Whole electrons as constraints: peroxynitrous acid (HOONO) as the N–O3 bond stretches, (8e, 7o)

The model geometry is planar Cs, with these bond lengths in Å: O1–O2 1.42; N–O2 1.36; N–O3 1.17; O1–H 0.97. Angles: N–O2–O1 112°, O3–N–O2 116°, H–O1–O2 98°. Dihedrals: O3–N–O2–O1 0°, N–O2–O1–H 180°. From there N–O3 is set to r = 1.17, 2.3, 2.9 and 3.7 Å, the pieces moving rigidly. At each point H is the Coulomb Hamiltonian of 8 electrons in the 7 active orbitals of a ¹A′ CASSCF/cc-pVDZ solution, with 12 inner orbitals (11 a′, 1 a″) kept full. This finite model is defined by its integrals in double precision, and its lower bounds say nothing about the continuum.

The active orbitals are rotated to diagonalize their Löwdin population on one side of the bond, A (O1, O2, N and H), assigned to A if that exceeds ½, and made natural within each side. At 3.7 Å, A has orbitals 1, 2, 3, 4 and 5 of these (Cs labels):
1 (a″): O2 2pπ
2 (a′): σ(O1–O2); O2 2p 50%, O1 2p 46%
3 (a″): N 2pπ
4 (a′): N 2p
5 (a′): σ*(O1–O2); O1 2p 44%, O2 2p 41%
6 (a′): O3 2p
7 (a″): O3 2pπ

E(r) is H's lowest singlet eigenvalue, in millihartree (mEh) from −279.550 hartree, and the stretching energy is E(3.7 Å) − E(1.17 Å). Do the density-matrix lower bounds share out fractions of an electron, and what does it buy to forbid that?

Energy bounds are rounded outwards (lower ones down, upper ones up). The gaps and percentages that follow come from the printed numbers.

⟨H⟩ is linear in the one- and two-electron density matrices (the moments), so its minimum under conditions that every state obeys is a lower bound, here certified in interval arithmetic. The minimizing moments are called the optimum. With annihilators a, occupations n = a†a and their total N, ⟨B†B⟩ ≥ 0 for any linear combination B of monomials aa (D), a†a† (Q) or a†a (G). For aaa (T1) or a†aa (T2), the three-electron terms cancel in ⟨B†B + BB†⟩ ≥ 0. The moments are spin-invariant, and obey the sum rules ⟨X(N − 8)⟩ = ⟨XS_z⟩ = 0 for X = 1 or a†a.

A count K, meaning a sum of occupations with integer coefficients, has integer eigenvalues, so ⟨(K − j)(K − j − 1)⟩ ≥ 0 for every whole j. This cut is linear in the moments. It says that if ⟨K⟩ has the fractional part f, then K's variance is at least f(1 − f), where G only asks for 0.

Full CI gives a numerically exact trial state Ψ, and a stretching energy of 159.468 mEh. Each lower bound below is followed by its gap to the trial energy, as a share of that. N_A counts the active electrons on A, and is listed by its mean and variance (rounded and uncertified). A ! marks a variance that no state could have.
r | E ≤ | N_A in Ψ | E ≥ by DQG | its N_A | E ≥ by DQG+T1+T2 | its N_A
1.17 Å | 0.295 | 5.756, 0.600 | −5.86 (3.9%) | 5.753, 0.583 | 0.025 (0.17%) | 5.756, 0.599
2.3 Å | 157.993 | 5.987, 0.042 | 144.60 (8.4%) | 5.959, 0.046 | 156.688 (0.82%) | 5.976, 0.043
2.9 Å | 159.368 | 5.999, 0.005 | 149.82 (6.0%) | 5.981, 0.006 ! | 158.795 (0.36%) | 5.994, 0.005
3.7 Å | 159.763 | 6.000, 0.000 | 151.00 (5.5%) | 5.983, 0.001 ! | 159.348 (0.26%) | 5.996, 0.000 !
So at 3.7 Å, DQG and DQG+T1+T2 share the charge between the sides as no state or mixture of states could.

At 3.7 Å, Ψ has the leading weights |2211011⟩ 0.964, |2011211⟩ 0.027, |2111111⟩ 0.0022, |2110211⟩ 0.0018 (digits are occupations), and the mean occupations 2.00, 1.94, 1.00, 1.00, 0.06, 1.00, 1.00. The DQG optimum has 1.98, 1.93, 0.99, 1.01, 0.07, 1.01, 1.01. A search over coefficients 0 and ±1 now adds, at first one at a time, cuts that are violated by over 0.001 (n with no arrow counts both spins). Each line describes the optimum under the cuts above it, only the first few are shown, and a sum marked ≈ was taken before rounding. From DQG, each line's cut is the best of up to six tried, except an opening one for N_A.

From DQG, where E ≥ 151.00:
K = N_A = n₁ + n₂ + n₃ + n₄ + n₅ has the mean 5.983 and the variance 0.001, below 0.983×0.017 = 0.017 (in Ψ, 6.000 and 0.000). Imposing ⟨(K − 5)(K − 6)⟩ ≥ 0 gives E ≥ 151.70, with 8.0% of the gap closed.
K = n₁↑ + n₂↓ + n₃↑ + n₅↓ + n₇ − n₂↑ − n₅↑ has the mean 2.494 and the variance 0.228, below 0.494×0.506 = 0.250 (in Ψ, 2.500 and 0.258). Imposing ⟨(K − 2)(K − 3)⟩ ≥ 0 gives E ≥ 152.07, with 12% of the gap closed so far.
K = n₁ + n₆ − n₄ − n₇ has the mean 0.976 and the variance 0.010, below 0.976×0.024 = 0.023 (in Ψ, 0.998 and 0.008). Imposing ⟨K(K − 1)⟩ ≥ 0 gives E ≥ 152.09, with 12% of the gap closed so far.
K = n₂↑ + n₇↑ − n₂↓ has the mean 0.500 and the variance 0.233, below 0.500×0.500 = 0.250 (in Ψ, 0.500 and 0.254). Imposing ⟨K(K − 1)⟩ ≥ 0 gains next to nothing.
K = n₂↑ + n₅↑ − n₃↑ has the mean 0.5001 and the variance 0.2435, below 0.5001×0.4999 = 0.2500 (in Ψ, 0.4998 and 0.2526). Imposing ⟨K(K − 1)⟩ ≥ 0 gives E ≥ 152.40, with 16% of the gap closed so far.

From DQG+T1+T2, where E ≥ 159.348:
K = N_A = n₁ + n₂ + n₃ + n₄ + n₅ has the mean 5.9961 and the variance 0.0002, below 0.9961×0.0039 = 0.0039 (in Ψ, 5.9999 and 0.0002). Imposing ⟨(K − 5)(K − 6)⟩ ≥ 0 gives E ≥ 159.465, with 28% of the gap closed.

At 2.3 Å, the orbitals are 1 [O2 2pπ, a″], 2 [σ(O1–O2), a′], 3 [N 2pπ, a″], 4 [N 2p, a′], 5 [σ*(O1–O2), a′], 6 [O3 2p, a′] and 7 [O3 2pπ, a″], with the first 5 on A. Ψ has the leading weights |2211011⟩ 0.921, |2011211⟩ 0.026, |2210021⟩ 0.023, |2212001⟩ 0.013, and the mean occupations 2.00, 1.94, 1.00, 0.99, 0.06, 1.01, 1.00. The DQG optimum has 1.98, 1.93, 0.98, 1.00, 0.07, 1.02, 1.02.

From DQG, where E ≥ 144.60:
K = n₄ + n₆ has the mean 2.020 and the variance 0.004, below 0.020×0.980 = 0.020 (in Ψ, 1.999 and 0.005). Imposing ⟨(K − 2)(K − 3)⟩ ≥ 0 gives E ≥ 144.68, with 0.6% of the gap closed.
K = n₄ + n₆ + n₇ has the mean 3.035 and the variance 0.020, below 0.035×0.965 = 0.034 (in Ψ, 3.003 and 0.011). Imposing ⟨(K − 3)(K − 4)⟩ ≥ 0 gives E ≥ 144.91, with 2.3% of the gap closed so far.
K = n₁↑ + n₂↓ + n₃↑ + n₅↓ − n₂↑ − n₅↑ has the mean 1.485 and the variance 0.234, below 0.485×0.515 = 0.250 (in Ψ, 1.498 and 0.258). Imposing ⟨(K − 1)(K − 2)⟩ ≥ 0 gives E ≥ 145.14, with 4.0% of the gap closed so far.
K = n₂↑ + n₅↑ + n₇↑ − n₂↓ − n₅↓ has the mean 0.507 and the variance 0.238, below 0.507×0.493 = 0.250 (in Ψ, 0.502 and 0.255). Imposing ⟨K(K − 1)⟩ ≥ 0 gives E ≥ 145.19, with 4.4% of the gap closed so far.
K = n₂↑ + n₅↑ − n₃↑ has the mean 0.5052 and the variance 0.2480, below 0.5052×0.4948 = 0.2500 (in Ψ, 0.5015 and 0.2525). Imposing ⟨K(K − 1)⟩ ≥ 0 gives E ≥ 145.25, with 4.9% of the gap closed so far.

From DQG+T1+T2, where E ≥ 156.688:
K = n₁ + n₃ + n₇ has the mean 3.9946 and the variance 0.0032, below 0.9946×0.0054 = 0.0054 (in Ψ, 3.9990 and 0.0025). Imposing ⟨(K − 3)(K − 4)⟩ ≥ 0 gives E ≥ 156.697, with 0.7% of the gap closed.

The lower bounds after up to 32 such cuts each (at most 12 a round), with the share of each gap that the cut for N_A alone closes, and that all of them close (– if the search found none violated by over 0.001 at the start, or there was no gap):
r | DQG and cuts | N_A alone | all cuts | DQG+T1+T2 and cuts | N_A alone | all cuts
1.17 Å | −5.74 (3.8%) | – | 1.9% | 0.025 (0.17%) | – | –
2.3 Å | 145.34 (7.9%) | – | 5.5% | 156.697 (0.81%) | – | 0.7%
2.9 Å | 150.74 (5.4%) | 3.2% (E ≥ 150.13) | 9.6% | 158.848 (0.33%) | – | 9.2%
3.7 Å | 152.50 (4.6%) | 8.0% (E ≥ 151.70) | 17% | 159.465 (0.19%) | 28% (E ≥ 159.465) | 28%

At 3.7 Å, DQG with cuts (5.7 s, the whole search included) is still looser than DQG+T1+T2 without (2.0 s). In this orbital space the stretching energy is at least 151.00 − 0.295 = 150.705 mEh by DQG, and at least 159.465 − 0.295 = 159.17 by DQG+T1+T2 and cuts.